Enclosing the natural occupation numbers of HSNa

HSNa lies in the yz plane, with z pointing from S to Na and H on the +y side. It has S–H = 1.36 Å, S–Na = 2.48 Å and ∠HSNa = 93°. Ĥ is the Coulomb Hamiltonian of 8 electrons (20 more are frozen) in 7 orbitals: 9a′² 10a′² 11a′² 3a″² of Hartree–Fock (RHF) in cc-pVDZ, and the span of their 3 most occupied MP2 natural virtuals. Its rounded integrals define a finite-basis problem, not the continuum one. Energies are in mEh, with totals counted from E(RHF) = −560.003 Eh. The Fock levels are 9a′ −833 (75% on S), 10a′ −436 (68% on S), 11a′ −297 (93% on S), 3a″ −280 (96% on S), 12a′ 441, 13a′ 527 and 4a″ 608. Percentages are uncertified weights of orbitals on atoms and, below, of vectors in excitations i → a of the RHF determinant (only the largest are listed).

ψ is the lowest of 260 ¹A′ states (in Cs), and n₁ ≥ … ≥ n₇ are the eigenvalues of its spin-summed one-electron density matrix. Given sharp floors L under its energy and β under the next level, bound them from the energies E and occupations of trial states φ: the normalized Møller–Plesset wavefunctions through a given order. Bounds are rounded outwards. Widths are taken from the printed bounds; other table entries, intermediate steps and diagnostics use unrounded values.

As an exception, sums of occupations come from their rounded bounds. The margin (±) from Weyl's inequality is rounded up.

The second ¹A′ level (92% 11a′ → 12a′), rounded down, is β = 369. A verified Cholesky factorization of Ĥ − β plus a rank-one term proves that only ψ lies below it (this step needs the whole matrix, and is not timed below). A converged Temple bound gives L ≈ −43.242. By Eckart, the angle between φ and ψ has sin²θ ≤ (E − L)/(β − L). Half of any orbital's occupation is a probability, sin²α, and no measurement separates two states by more than their angle, so α moves by at most θ. By min–max this holds for each n_k.

Order 2 lies 0.35808 above L, so θ ≤ arcsin √(0.35808/412.242) ≈ 0.02948. Its n₅ = 0.0242 has α = 0.1101, so ψ's lies between 2 sin²(0.1101 − θ) and 2 sin²(0.1101 + θ), in [0.012, 0.039]. Its n₄ = 1.9774 has α = 1.4643, so ψ's lies between 2 sin²(1.4643 − θ) and 2 sin²(1.4643 + θ), in [1.963, 1.989]. Weyl's inequality with the trace distance gives only n₅ = 0.0242 ± 0.0590, which does not even prove it positive. The last column divides by the uncertified true n₅ = 0.0288.
φ | dimension | ms to find φ | E − L | θ ≤ | true θ (uncertified) | n₄ of φ | of ψ | n₅ of φ | of ψ | width/n₅
RHF | 1 | <0.1 | 43.2 | 0.330 | 0.18 | 2 | [1.790, 2] | 0 | [0, 0.210] | 7.3
order 1 | 51 | 0.7 | 2.98 | 0.0852 | 0.049 | 1.9847 | [1.940, 2] | 0.0159 | [0, 0.061] | 2.1
order 2 | 222 | 1 | 0.358 | 0.0295 | 0.017 | 1.9774 | [1.963, 1.989] | 0.0242 | [0.012, 0.039] | 0.94
order 3 | 260 | 1 | 0.0501 | 0.0111 | 0.0067 | 1.9748 | [1.9696, 1.9795] | 0.0272 | [0.022, 0.033] | 0.38
order 4 | 260 | 1 | 0.00782 | 0.00436 | 0.0027 | 1.9738 | [1.9718, 1.9758] | 0.0282 | [0.0262, 0.0304] | 0.15
order 6 | 260 | 2 | 0.000231 | 0.000749 | 0.00046 | 1.9734 | [1.97302, 1.97372] | 0.0288 | [0.02840, 0.02912] | 0.025

With order 6's θ ≤ 0.000749:
occupation | φ's natural orbital | in φ | α | in ψ
n₁ | 97% 9a′ | 1.99748 | 1.53528 | [1.99737, 1.99759]
n₂ | 100% 3a″ | 1.98541 | 1.48527 | [1.98515, 1.98567]
n₃ | 72% 11a′ | 1.98177 | 1.47518 | [1.98148, 1.98206]
n₄ | 74% 10a′ | 1.97337 | 1.45515 | [1.97302, 1.97372]
n₅ | 99% 12a′ | 0.02876 | 0.12020 | [0.02840, 0.02912]
n₆ | 99% 13a′ | 0.01672 | 0.09157 | [0.01645, 0.01700]
n₇ | 100% 4a″ | 0.01649 | 0.09093 | [0.01622, 0.01677]

The weak occupations, from n₅ on, add up to [0.0610, 0.0629], while 8 less the others gives [0.0609, 0.0630]. Between 0.02 and 1.98, a common rule for choosing active orbitals, lie n₄ to n₅, and provably no others. Lowering L by 0.1 would widen n₅ to [0.021, 0.037], by 1 to [0.010, 0.057] and by 10 to [0, 0.148].

Varying ∠HSNa, with new orbitals, order 6 gives:
∠HSNa | E − L | β − L | θ ≤ | n₄ of φ | of ψ | n₅ of φ | of ψ
93° | 0.000231 | 412 | 0.000749 | 1.9734 (10a′) | [1.97302, 1.97372] | 0.0288 (12a′) | [0.02840, 0.02912]
120° | 0.000193 | 407 | 0.000689 | 1.9771 (10a′) | [1.97678, 1.97738] | 0.0285 (12a′) | [0.02817, 0.02883]
140° | 0.000176 | 397 | 0.000667 | 1.9797 (10a′) | [1.97947, 1.98002] | 0.0284 (12a′) | [0.02811, 0.02875]
160° | 0.000179 | 390 | 0.000678 | 1.9787 (10a′) | [1.97840, 1.97896] | 0.0286 (12a′) | [0.02824, 0.02889]